32 particles with the inverse-cube repulsion 1/r³ in a periodic 2D cell

32 identical classical particles lie in a periodic cell of area 32, which is a square. They and their images interact by v(r) = 1/r³. Enclose e₀, the least value of the energy per particle e.

Bounds, including those on the frustration, are rounded outwards (lower ones down, upper ones up). Gaps come from the printed bounds.

The edges are 5.657, 5.657, and the wave exp(2πik·x) with indices (n₁ n₂) has k² = q/32, where q = n₁² + n₂². Take Ewald's split v = s + w with s = ∫ exp(−τr²) τ^(1/2) dτ/Γ(3/2) over τ > π, and let a hat denote the Fourier transform. Then e = b + ½ Σ s(r) + ½ Σ m ŵ(k). The first sum is over a particle's partners and images, averaged over particles, and the second over k ≠ 0, with m = |Σ exp(2πik·x)|²/1024. The constant is b = [ŵ(0) − w(0)]/2 = 4.18879. Both sums are nonnegative, so e₀ ≥ 4.188.

A Bravais lattice fits if its reciprocal basis has integer indices with determinant ±32. The best found are:
basis | q | first three r (partners) | ½ Σ s | ½ Σ m ŵ | e, at most
(4 −4) (2 6) | 32, 40 | 1 (2), 1.118 (4), 1.803 (4) | 0.1690 | 0.1094 | 4.4672
(4 −4) (5 3) | 32, 34 | 1 (2), 1.031 (2), 1.25 (2) | 0.1850 | 0.1181 | 4.4919
(4 4) (4 −4) | 32, 32 | 1 (4), 1.414 (4), 2 (4) | 0.20125 | 0.12677 | 4.5169
(5 −2) (1 6) | 29, 37 | 0.952 (2), 1.075 (2), 1.275 (2) | 0.20765 | 0.12943 | 4.5259
None of 304 numerical descents beats the first.

Following Delsarte and Yudin, move a function g(x) = Σ g_k cos(2πk·x)/32 from the first sum to the second. Both stay nonnegative if g lies below s summed over images and g_k ≥ −ŵ(k), and the bound rises by [g₀ − g(0)]/2. Linear programs find g, and Taylor bounds on boxes prove the inequality. Gaps are relative to the 0.278 between b and the upper bound. Unused waves have g_k = 0, so their ½ Σ m ŵ is dropped, which is listed for the best trial on the same scale. The relaxed (dual) optimum can give an unused wave an impossible m ≤ −0.002, and the first with k² < 5.5 is named.
q up to | waves | lower bound | gap | dropped | violated | seconds
10 | 36 | 4.225 | 87% | 39% | m(3 2) = −0.51 | 0.1
20 | 68 | 4.324 | 52% | 39% | m(4 3) = −0.21 | 0.2
34 | 108 | 4.343 | 45% | 17% | m(6 3) = −0.12 | 0.4
68 | 220 | 4.4462 | 7.6% | under 0.1% | m(6 6) = −0.22 | 0.2
106 | 340 | 4.4502 | 6.1% | under 0.1% | m(11 0) = −0.038 | 0.6
160 | 504 | 4.4503 | 6.1% | under 0.1% | m(10 8) = −0.0064 | 0.6
So 4.4503 ≤ e₀ ≤ 4.4672.

Some waves of the best certificate, with m averaged over those related by symmetry (uncertified; 0 means zero within the solvers' tolerance):
indices | number | q | k | ŵ | ŵ + g_k | m, relaxed | m, trial
(1 0) | 4 | 1 | 0.177 | 6.80 | 7.49 | 0 | 0
(1 1) | 4 | 2 | 0.250 | 5.09 | 5.68 | 0 | 0
(2 0) | 4 | 4 | 0.354 | 3.24 | 3.68 | 0 | 0
(3 3) | 4 | 18 | 0.750 | 0.367 | 0.306 | 0 | 0
(4 2) | 8 | 20 | 0.791 | 0.281 | 0.207 | 0 | 0
(4 3) | 8 | 25 | 0.884 | 0.147 | 0.0659 | 0 | 0
(5 0) | 4 | 25 | 0.884 | 0.147 | 0.0679 | 0 | 0
(5 1) | 8 | 26 | 0.901 | 0.130 | 0.0515 | 0 | 0
(5 2) | 8 | 29 | 0.952 | 0.0893 | 0.020 | 0 | 0
(4 4) | 4 | 32 | 1.000 | 0.0618 | 0.0027 | 0 | 0.50
(5 3) | 8 | 34 | 1.031 | 0.0486 | 0 | 0.22 | 0
(6 0) | 4 | 36 | 1.061 | 0.0382 | 0 | 0.12 | 0
(6 1) | 8 | 37 | 1.075 | 0.0339 | 0 | 0.21 | 0
(6 2) | 8 | 40 | 1.118 | 0.0238 | 0 | 0.12 | 0.50
(5 4) | 8 | 41 | 1.132 | 0.0211 | 0 | 0.15 | 0
(6 3) | 8 | 45 | 1.186 | 0.0133 | 0.0040 | 0 | 0
(7 0) | 4 | 49 | 1.237 | 0.00836 | 0.0092 | 0 | 0
(5 5) | 4 | 50 | 1.250 | 0.00746 | 0.0086 | 0 | 0
(7 1) | 8 | 50 | 1.250 | 0.00746 | 0.011 | 0 | 0
(6 4) | 8 | 52 | 1.275 | 0.00594 | 0.010 | 0 | 0
Over all waves, and from unrounded values, the trial's ½ Σ (ŵ + g_k) m is 20% of the gap, with 16% from (4 4), and its pairs' s − g is the rest.

The infinite triangular crystal has e = 4.4464. This cell provably frustrates it, by between 0.0039 and 0.021 per particle.